Magnetization steps of spins 5/2 on a centred wheel with 5 spokes

All 6 sites have spin s = 5/2. H = Σ J Sᵢ·Sⱼ over 10 bonds:
J = 1 on 1–2, 1–5, 1–6, 2–3, 2–6, 3–4, 3–6, 4–5, 4–6, 5–6
Bound the lowest energy E(S) of each total spin. With M the total Sᶻ, which M are provably the ground state's in H − hM?

Bounds on E(S) are rounded outwards (lower ones down, upper ones up). Gaps, steps and percentages come from the printed numbers.

The polarized state has E(15) = 10×6.25 = 62.5. A magnon Σ uᵢS⁻ᵢ lowers this by ε if εuᵢ = Σⱼ J sⱼ(uᵢ − uⱼ). Here Σⱼ J sⱼ is 7.5 on {1…5} and 12.5 on {6}, which leads to ε(ε − 15)(ε² − (35/2)ε + 275/4)² = 0. The largest ε is 15. With each spin split into 2s spins 1/2, magnons are bosons whose hard cores and SᶻSᶻ repulsion (J > 0) only raise the energy, so E(15 − k) ≥ 62.5 − 15k, and ε is the saturation field. A mode with this ε has u = 1 on {1…5} and −5 on {6}.

For S = 10, split H − 8.4M into solvable pieces, whose minima add up to a lower bound. S(A) sums the spins on the sites A, and a ⊗ b → c gives the sizes of two spins and of their sum. M′ is a piece's own M:
  0.5 S₁·S₂ − 2.5M′ is least at 5/2 ⊗ 5/2 → 4: 0.5×1.25 − 2.5×4 = −9.375; likewise S₁·S₅, S₂·S₃, S₃·S₄ and S₄·S₅
  0.25 S(1,2,6)² − 1.7M′ is least at spin 5/2: 0.25×8.75 − 1.7×(5/2) = −2.0625; likewise S(1,5,6)², S(2,3,6)², S(3,4,6)² and S(4,5,6)²
Bonds in several pieces get their full J: 2×0.5 = 1 on 1–2, 1–6 (and bonds equivalent by symmetry). The pieces' fields total 2×2.5 + 2×1.7 = 8.4 on 1…5; 5×1.7 = 8.5 on 6. The field in excess on single spins costs at most 0.1×(5/2) = 0.25. Subtract the squares' s(s+1) terms, 32.8125. The sum is −5×9.375 − 5×2.0625 − 0.25 − 32.8125 = −90.25, so at M = S, E(S) ≥ −90.25 + 8.4S.

A moment bound minimizes ⟨H⟩ requiring only ⟨O†O⟩ ≥ 0 for spin polynomials O of a given degree (at degree 3, scalars and vectors on connected sites), and that S² acts as S(S+1) in the moments used. From degree 2 it also uses two facts about a sector's lowest state: ⟨[H, Sᵢ·Sⱼ×Sₖ]⟩ = 0, and ⟨[O, [H, O]]⟩ ≥ 0 for O = Σ c Sᵢ·Sⱼ. At S = 10 the sizes are 3 (<0.1 s), 21 (<0.1 s) and 88 (0.2 s) moments. Certified bounds on E(S), with the pieces retuned for each S:
S | multiplets | magnons ≥ | pieces ≥ | degree 1 ≥ | degree 2 ≥ | degree 3 ≥ | trial ≤
14 | 5 | 47.50 | 45.23 | 34.99 | 47.49 | 47.49 | 47.50
13 | 15 | 32.50 | 29.50 | 20.99 | 33.49 | 33.49 | 33.51
12 | 35 | 17.50 | 15.47 | 7.99 | 20.49 | 20.49 | 20.51
11 | 70 | 2.50 | 3.43 | −2.62 | 8.49 | 8.49 | 8.51
10 | 126 | −12.50 | −6.16 | −9.76 | −2.51 | −2.51 | −2.49
9 | 204 | −27.50 | −14.59 | −16.18 | −9.34 | −9.18 | −9.04
8 | 300 | −42.50 | −22.09 | −21.87 | −15.45 | −15.18 | −14.90
7 | 405 | −57.50 | −28.75 | −26.84 | −20.82 | −20.42 | −20.06
6 | 505 | −72.50 | −35.00 | −31.09 | −25.46 | −24.93 | −24.53
5 | 581 | −87.50 | −40.00 | −34.61 | −29.35 | −28.70 | −28.30
4 | 609 | −102.50 | −44.38 | −37.40 | −32.49 | −31.76 | −31.34
3 | 575 | −117.50 | −47.92 | −39.47 | −34.88 | −34.09 | −33.69
2 | 475 | −132.50 | −50.63 | −40.82 | −36.47 | −35.69 | −35.33
1 | 315 | −147.50 | −50.63 | −41.42 | −37.21 | −36.57 | −36.27
0 | 111 | −162.50 | −50.63 | −40.98 | −37.18 | −36.70 | −36.51

Relative to the spectrum's width, about 62.5 + 36.51 = 99.01, the worst gaps to the trial energies are 127% for magnons (at S = 0), 15% for pieces (at S = 2), 13% for degree 1 (at S = 12), 1.2% for degree 2 (at S = 3) and 0.42% for degree 3 (at S = 4).

M = S is lowest wherever its trial energy − hS is below the lower bound − hS′ of every other spin S′. That proves these steps below saturation:
  M = 1 between h = −36.27 + 36.7 = 0.43 and −35.69 + 36.27 = 0.58
  M = 7 between h = −20.06 + 24.93 = 4.87 and −15.18 + 20.06 = 4.88
  M = 8 between h = −14.9 + 20.42 = 5.52 and −9.18 + 14.9 = 5.72
  M = 9 between h = −9.04 + 15.18 = 6.14 and −2.51 + 9.04 = 6.53
  M = 10 between h = −2.49 + 9.18 = 6.69 and 8.49 + 2.49 = 10.98
  M = 11 between h = 8.51 + 2.51 = 11.02 and 20.49 − 8.51 = 11.98
  M = 12 between h = 20.51 − 8.49 = 12.02 and 33.49 − 20.51 = 12.98
  M = 13 between h = 33.51 − 20.49 = 13.02 and 47.5 − 33.51 = 13.99
  M = 14 between h = 47.5 − 33.49 = 14.01 and 62.5 − 47.5 = 15
The widest of these, at 2/3 of the full M, spans 29% of the saturation field. The table leaves M = 0, 2, 3, 4, 5 and 6 undecided.